The scattering parameter of the tail 1/r⁶ + 4/r⁷ outside a hard core in four dimensions, ℓ = 0, bounded by its Born series

In the continuum in four dimensions, H = −∇² + g v(r) (ħ = 1, mass ½), with v(r) = 1/r⁶ + 4/r⁷ outside a hard core at r = 1, where the wavefunction vanishes. At zero energy and ℓ = 0 the radial function R approaches 1 − a/r². How tightly do N Born terms confine a at g = −9.5 and g = 30, and what changes with v divided by r²?

Bounds are rounded outwards (lower ones down, upper ones up), as is the limit on the eigenvalues x, but coefficients in formulas go to the nearest. Percentages, except shares of μ, come from the printed numbers.

Expand r²R = Σ(−g)ⁿfₙ from the free solution f₀ = r² − 1. Later orders are bounded and solve −fₙ₊₁″ + fₙ₊₁′/r = v fₙ with fₙ₊₁(1) = 0. Then a = 1 + m₀g − m₁g² + m₂g³ − …, with mₙ = fₙ₊₁(∞).

v f₀ = 1/r⁴ + 4/r⁵ − 1/r⁶ − 4/r⁷
f₁ = 33/140 − 1/(8r²) − 4/(15r³) + 1/(24r⁴) + 4/(35r⁵)
m₀ = 33/140 ≈ 0.2357143
v f₁ = 33/(140r⁶) + 33/(35r⁷) − 1/(8r⁸) − 23/(30r⁹) − 41/(40r¹⁰) + 59/(210r¹¹) + 16/(35r¹²)
f₂ = 92101/5821200 − 11/(1120r⁴) − 33/(1225r⁵) + 1/(384r⁶) + 23/(1890r⁷) + 41/(3200r⁸) − 59/(20790r⁹) − 2/(525r¹⁰)
m₁ = 92101/5821200 ≈ 0.01582165
m₂ ≈ 0.001444245, m₃ ≈ 0.0001375174, m₄ ≈ 0.00001320639, m₅ ≈ 1.270717×10⁻⁶, m₆ ≈ 1.223238×10⁻⁷

These are moments of a positive measure μ on the eigenvalues x of the Birman–Schwinger kernel K = √v (−∇²)⁻¹ √v, and a − 1 = ∫ g dμ/(1 + gx). Here Tr K = 131/840 ≈ 0.15595 and Tr K² = 23249/2328480 ≈ 0.0099846, which exceeds each x², so 0 < x < 1/10. For g > −10, Jensen's inequality for dμ shows that 1 + (33g/140)/(1 + 92101g/1372140) is below a for repulsion and above it for attraction. For x dμ it gives a ≤ 1 + 33g/140 − (92101g²/5821200)/(1 + 0.0912828g). For (1 − 10x)dμ, whose mean is (m₁ − 10m₂)/(m₀ − 10m₁) ≈ 0.0177967, it gives a ≥ 1 + 0.0942757g/(1 + 0.0177967g) + 0.141439g/(1 + g/10). With m₀m₂ − m₁² ≈ 0.000090105, m₀m₃ − m₁m₂ ≈ 9.5645×10⁻⁶ and m₁m₃ − m₂² ≈ 8.9909×10⁻⁸, the two-point Gauss rule sharpens the first formula to 1 + (33g/140 + 0.00919912g²)/(1 + 0.106149g + 0.000997833g²). Decimals are shown rounded, while these formulas, the Born sums and the bounds use unrounded ones. The tables use such rules for N moments, fixing nodes at the ends of the range as needed (Radau, Lobatto), and gaps are relative to a − 1 as found by direct integration.

At g = −9.5 the sector has no bound state, since 9.5 < 10:
N | Born sum | lower | upper | gap
1 | −1.239 | −43.8 | −1.2 | 237%
2 | −2.667 | −29.8 | −5.1 | 137%
3 | −3.905 | −27.0 | −11.9 | 84%
4 | −5.026 | −25.3 | −16.25 | 50%
5 | −6.047 | −21.9 | −16.934 | 28%
6 | −6.982 | −17.80 | −16.9854 | 4.5%
7 | −7.836 | −17.033 | −16.987938 | 0.25%
Direct integration (uncertified) gives −16.988034, so the four-term sum misses by 66% and the Gauss rule by 4.1%.

At g = 30 the series diverges, its radius being below m₀/m₁ ≈ 14.90:
N | Born sum | lower | upper | gap
1 | 8.071 | 2.76 | 8.08 | 174%
2 | −6.168 | 3.34 | 4.52 | 39%
3 | 32.83 | 3.90 | 4.27 | 12%
4 | −78.56 | 4.020 | 4.140 | 3.9%
5 | 242.4 | 4.033 | 4.0599 | 0.88%
6 | −684.0 | 4.05431 | 4.0582 | 0.13%
7 | 1991 | 4.05448 | 4.054895 | 0.014%
Direct integration (uncertified) gives 4.054847, so the upper bound has 71% of the slack at N = 4.

With v divided by r²:
v f₀ = 1/r⁶ + 4/r⁷ − 1/r⁸ − 4/r⁹
f₁ = 361/5040 − 1/(24r⁴) − 4/(35r⁵) + 1/(48r⁶) + 4/(63r⁷)
m₀ = 361/5040 ≈ 0.07162698
v f₁ = 361/(5040r⁸) + 361/(1260r⁹) − 1/(24r¹²) − 59/(210r¹³) − 733/(1680r¹⁴) + 37/(252r¹⁵) + 16/(63r¹⁶)
f₂ = 2192321/726485760 − 361/(241920r⁶) − 361/(79380r⁷) + 1/(2880r¹⁰) + 59/(30030r¹¹) + 733/(282240r¹²) − 37/(49140r¹³) − 1/(882r¹⁴)
m₁ = 2192321/726485760 ≈ 0.003017707
m₂ ≈ 0.0001564155, m₃ ≈ 8.353623×10⁻⁶
Now Tr K = 85/1008 ≈ 0.084325 and Tr K² = 29147/9434880 ≈ 0.0030893, so 0 < x < 1/17.9. For g > −17.9, 1 + 0.0226192g/(1 + 0.0123718g) + 0.0490078g/(1 + 10g/179) ≤ a ≤ 1 + 361g/5040 − 0.00301771g²/(1 + 0.0518326g). At g = −9.5 that is −0.2357 ≤ a ≤ −0.2170, around the integrated −0.22597, a gap of 1.5% instead of 84%. The Gauss rule 1 + (361g/5040 + 0.00129724g²)/(1 + 0.0602419g + 0.000354293g²) gives a ≤ −0.22560. Numerically, the largest x is 1/18.58 instead of 1/10.39, and its share of μ 75% instead of 65%.